Quantum Max Cut on a graph with 9 vertices and 16 edges, with weights

On 9 qubits, hᵢⱼ = (1 − SWAPᵢⱼ)/2 projects on a singlet. Bound the top eigenvalue λ of Σ w hᵢⱼ over the 16 edges:
w = 3 on 1–8, 2–3, 5–8, 7–8
w = 2 on 1–4, 2–4, 3–5, 4–5, 4–9, 6–8, 7–9, 8–9
w = 1 on 1–2, 3–4, 5–6, 6–7

Bounds are rounded outwards (lower ones down, upper ones up). Percentages come from the printed bounds, and the share of λ that the matching achieves is rounded down.

Any state's score bounds λ from below. A maximum cut, {1,2,5,6,7,9} | {3,4,8}, misses 1–2, 3–4, 5–6, 6–7, 7–9, and scores 26/2 as a product state. Singlets on the matching 1–4, 2–3, 5–8, 7–9 leave 1/4 on the other edges, and score 10 + 22/4 = 15.5.

From above, a star of d edges has Σh ≤ (d+1)/2, so the positive parts of 2⟨h⟩ − 1 form a fractional matching. Its dual, yᵢ + yⱼ ≥ w with y = 2 on {2,8} and 1 on {1,3,4,5,7,9} (0 elsewhere), gives λ ≤ (32 + 10)/2 = 21.

Squares of Hermitian operators are nonnegative, and expand by h² = h and {hᵢⱼ, hᵢₖ} = (hᵢⱼ + hᵢₖ − hⱼₖ)/2.
  (3 − h₁₂ − 2(h₁₄ + h₁₈))² = 9 − 3h₁₂ − 5(h₁₄ + h₁₈) − (h₂₄ + h₂₈) − 2h₄₈, weight 9
  (9 − 4(h₁₂ + h₂₄) − 6h₂₃)² = 81 − 36(h₁₂ + h₂₄) − 48h₂₃ − 12(h₁₃ + h₃₄) − 8h₁₄, weight 6
  (4 − 3h₂₃ − h₃₄ − 2h₃₅)² = 16 − 10.5h₂₃ − 4.5h₃₄ − 8h₃₅ − 1.5h₂₄ − 3h₂₅ − h₄₅, weight 58
  (8 − 4(h₁₄ + h₄₉) − 2h₂₄ − 3h₄₅)² = 64 − 30(h₁₄ + h₄₉) − 17h₂₄ − 24h₄₅ − 4(h₁₂ + h₂₉) − 6(h₁₅ + h₅₉) − 8h₁₉ − 3h₂₅, weight 17
  (6 − 2(h₃₅ + h₄₅) − 3(h₅₆ + h₅₈))² = 36 − 12(h₃₅ + h₄₅) − 16.5(h₅₆ + h₅₈) − 2h₃₄ − 3(h₃₆ + h₃₈ + h₄₆ + h₄₈) − 4.5h₆₈, weight 12
  (5 − 3(h₆₇ + h₇₉) − 2h₇₈)² = 25 − 13.5(h₆₇ + h₇₉) − 10h₇₈ − 3(h₆₈ + h₈₉) − 4.5h₆₉, weight 17
  (7 − 4h₁₈ − 3h₅₈ − 2(h₆₈ + h₇₈) − h₈₉)² = 49 − 24h₁₈ − 19.5h₅₈ − 14(h₆₈ + h₇₈) − 7.5h₈₉ − 6h₁₅ − 4(h₁₆ + h₁₇) − 2(h₁₉ + h₆₇) − 3(h₅₆ + h₅₇) − 1.5h₅₉ − (h₆₉ + h₇₉), weight 36
  (6 − 3h₄₉ − 4h₇₉ − 2h₈₉)² = 36 − 18h₄₉ − 22h₇₉ − 13h₈₉ − 6h₄₇ − 3h₄₈ − 4h₇₈, weight 5
  (3 − 2(h₇₈ + h₇₉ + h₈₉))² = 9 − 6(h₇₈ + h₇₉ + h₈₉), weight 37
The weighted sum is ≥ 0, with constant 9×9 + 6×81 + 58×16 + 17×64 + 12×36 + 17×25 + 36×49 + 5×36 + 37×9 = 5717. Dropping non-edges, each coefficient of −h should reach 304w:
  1–2: 9×3 + 6×36 + 17×4 = 311
  1–4: 9×5 + 6×8 + 17×30 = 603, short by 5
  1–8: 9×5 + 36×24 = 909, short by 3
  2–3: 6×48 + 58×10.5 = 897, short by 15
  2–4: 9×1 + 6×36 + 58×1.5 + 17×17 = 601, short by 7
  3–4: 6×12 + 58×4.5 + 12×2 = 357
  3–5: 58×8 + 12×12 = 608
  4–5: 58×1 + 17×24 + 12×12 = 610
  4–9: 17×30 + 5×18 = 600, short by 8
  5–6: 12×16.5 + 36×3 = 306
  5–8: 12×16.5 + 36×19.5 = 900, short by 12
  6–7: 17×13.5 + 36×2 = 301.5, short by 2.5
  6–8: 12×4.5 + 17×3 + 36×14 = 609
  7–8: 17×10 + 36×14 + 5×4 + 37×6 = 916
  7–9: 17×13.5 + 36×1 + 5×22 + 37×6 = 597.5, short by 10.5
  8–9: 17×3 + 36×7.5 + 5×13 + 37×6 = 608
Since h ≤ 1, λ ≤ (5717 + 63)/304 < 19.0132.

Diagonalization certifies 17.49684 ≤ λ ≤ 17.49685. Measured from the lower end, the stars are 20% off and these squares 8.7%. At level k of a hierarchy, a semidefinite program finds the best sum of squares of degree-k polynomials in Paulis or swaps:
  Pauli level 1 (36 moments): λ ≤ 23.8385, 36% off
  swap level 1 (414 moments): λ ≤ 17.6890, 1.1% off
  Pauli level 2 (414 moments, 0.2 s): λ ≤ 17.5560, 0.34% off
  swap level 1 plus products of two edges (1474 moments, 2 s): λ ≤ 17.49685, <0.001% off

Uncertified ⟨h⟩ at swap level 1 (in brackets, the top eigenstate): 0.21 (0.17) on 1–2, 0.63 (0.66) on 1–4, 0.74 (0.75) on 1–8, 0.90 (0.93) on 2–3, 0.49 (0.46) on 2–4, 0.09 (0.10) on 3–4, 0.53 (0.49) on 3–5, 0.65 (0.68) on 4–5, 0.54 (0.49) on 4–9, 0.36 (0.19) on 5–6, 0.65 (0.67) on 5–8, 0.68 (0.74) on 6–7, 0.31 (0.37) on 6–8, 0.33 (0.22) on 7–8, 0.74 (0.73) on 7–9, 0.35 (0.42) on 8–9. The relaxation puts 12.030 on the 36 pairs within {1…9}, where a total spin ≥ 1/2 allows (9 − 1)(9 + 3)/8 = 12. That constraint alone gives 17.6875, closing 1% of the gap.

Total spin 9/2 scores 0. For each lower total spin S, the top eigenvalue, and its bound from swap level 1 with ⟨hS²⟩ = S(S+1)⟨h⟩ imposed:
  S = 7/2, irrep [8,1], dimension 9 − 1 = 8: 8.268; bound 8.268
  S = 5/2, irrep [7,2], dimension 36 − 9 = 27: 13.557; bound 13.653
  S = 3/2, irrep [6,3], dimension 84 − 36 = 48: 16.668; bound 16.774
  S = 1/2, irrep [5,4], dimension 126 − 84 = 42: 17.497; bound 17.662
Only S = 1/2 has a bound reaching λ.

By the printed squares alone, the matching achieves 15.5/19.0132 ≥ 81.5% of λ.